Random isotopes in a harmonic face-centred cubic lattice: the zero-point energy

Atoms of mass 1 on the infinite face-centred cubic lattice have one displacement x each. A site has 12 neighbours. A bond costs ½K(x_i − x_j)², with K = 1. Independently, with probability 1/4, each atom has its mass multiplied by 1/4.
Bound the quantum ground-state energy per atom, e, with ħ = 1.

Bounds and ranges, including those in percent, are rounded outwards (lower ends down, upper ends up). Gaps and other percentages come from the printed bounds.

Let ξ = 1 or 4 be the factor on an atom's inverse mass, so that ξ_k = ⟨ξᵏ⟩ = 7/4, 19/4, 67/4, 259/4, 1027/4. With D the force-constant matrix in mass-weighted coordinates, e = ½ tr √D per atom. This is 1.706606 to 1.706628 if every ξ = 1, and 3.413213 to 3.413256 if every ξ = 4. It is jointly concave in the ξ's and, as a trace norm, jointly convex in their square roots. By Jensen's inequality, the uniform crystal with ξ = 7/4 gives e ≤ 2.25766, and that with ξ = 25/16 = ⟨√ξ⟩² gives e ≥ 2.13325. The latter is also the energy of two pure domains, up to rounding.

At most μ₀ = 1 mode per atom can have ω > 0. The moments μ_k = tr Dᵏ per atom are sums over closed walks on the atoms. Staying has the weight 12/m, and stepping along a bond −K/m. Using one atom j times brings a factor ξ_j:
μ₁ = 12ξ₁ = 21
μ₂ = 144ξ₂ + 12ξ₁² = 2883/4
μ₃ = 1728ξ₃ + 432ξ₁ξ₂ − 48ξ₁³ = 129111/4
μ₄ = 20736ξ₄ + 6912ξ₁ξ₃ + 3468ξ₂² − 2040ξ₁²ξ₂ + 264ξ₁⁴ = 51081957/32
μ₅ = 248832ξ₅ + 103680ξ₁ξ₄ + 104400ξ₂ξ₃ − 26640ξ₁²ξ₃ − 26880ξ₁ξ₂² + 13440ξ₁³ξ₂ − 1680ξ₁⁵ = 5237047089/64

Now 2e sums ω over the modes, and μ_k sums ω²ᵏ. By Hölder's inequality, e ≤ ½√(μ₀μ₁) ≤ 2.2913 and e ≥ ½√(μ₁³/μ₂) ≥ 1.7922. Polynomials that are nonnegative for ω ≥ 0 and have no odd power beyond ω, summed over the modes, do better:
(ω − 3)²(ω − 7)²(ω² + 20ω + 121) = ω⁶ − 137ω⁴ + 9223ω² − 42000ω + 53361 ≥ 0, so 84000e ≤ 53361μ₀ + 9223μ₁ − 137μ₂ + μ₃, or e ≤ 2.1498.
ω(ω − 4)²(ω − 7)²(149ω³ + 3278ω² + 25589ω + 74536) = 149ω⁸ − 20154ω⁶ + 987029ω⁴ − 25852400ω² + 58436224ω ≥ 0, so 116872448e ≥ 25852400μ₁ − 987029μ₂ + 20154μ₃ − 149μ₄, or e ≥ 2.0892.

Such polynomials with n double roots need the moments up to μ_2n, and the best roots are Gauss nodes. The moments are exact, from an expansion in the fluctuations of ξ with the listed number of terms.
n | μ_2n/μ_(2n−1) | terms | e ≥ | e ≤ | gap/upper bound | seconds from n − 1 to n
2 | 49.5 | 782 | 2.097 | 2.147 | 2.3% | 0.004
3 | 52.1 | 11566 | 2.1204 | 2.1398 | 0.91% | 0.02
4 | 53.1 | 157364 | 2.1290 | 2.1365 | 0.35% | 0.3
5 | 53.8 | 2070388 | 2.13242 | 2.13587 | 0.16% | 6
The moments haven't caught up with the lower bound from uniform crystals, and 2.13325 ≤ e ≤ 2.13587.

The random mixture lies at most 0.13% above two pure domains. At other probabilities, with n = 4 or the domains for the lower bound:
probability | μ₁ | μ₂ | e ≥ | e ≤ | excess over domains
0.1 | 15.6 | 380.28 | 1.87726 (domains) | 1.87944 | at most 0.12%
0.5 | 30 | 1299 | 2.5599 (domains) | 2.5640 | at most 0.16%
0.75 | 39 | 1890.75 | 2.9865 (domains) | 2.9897 | at most 0.11%
0.9 | 44.4 | 2252.28 | 3.24255 (domains) | 3.24429 | at most 0.054%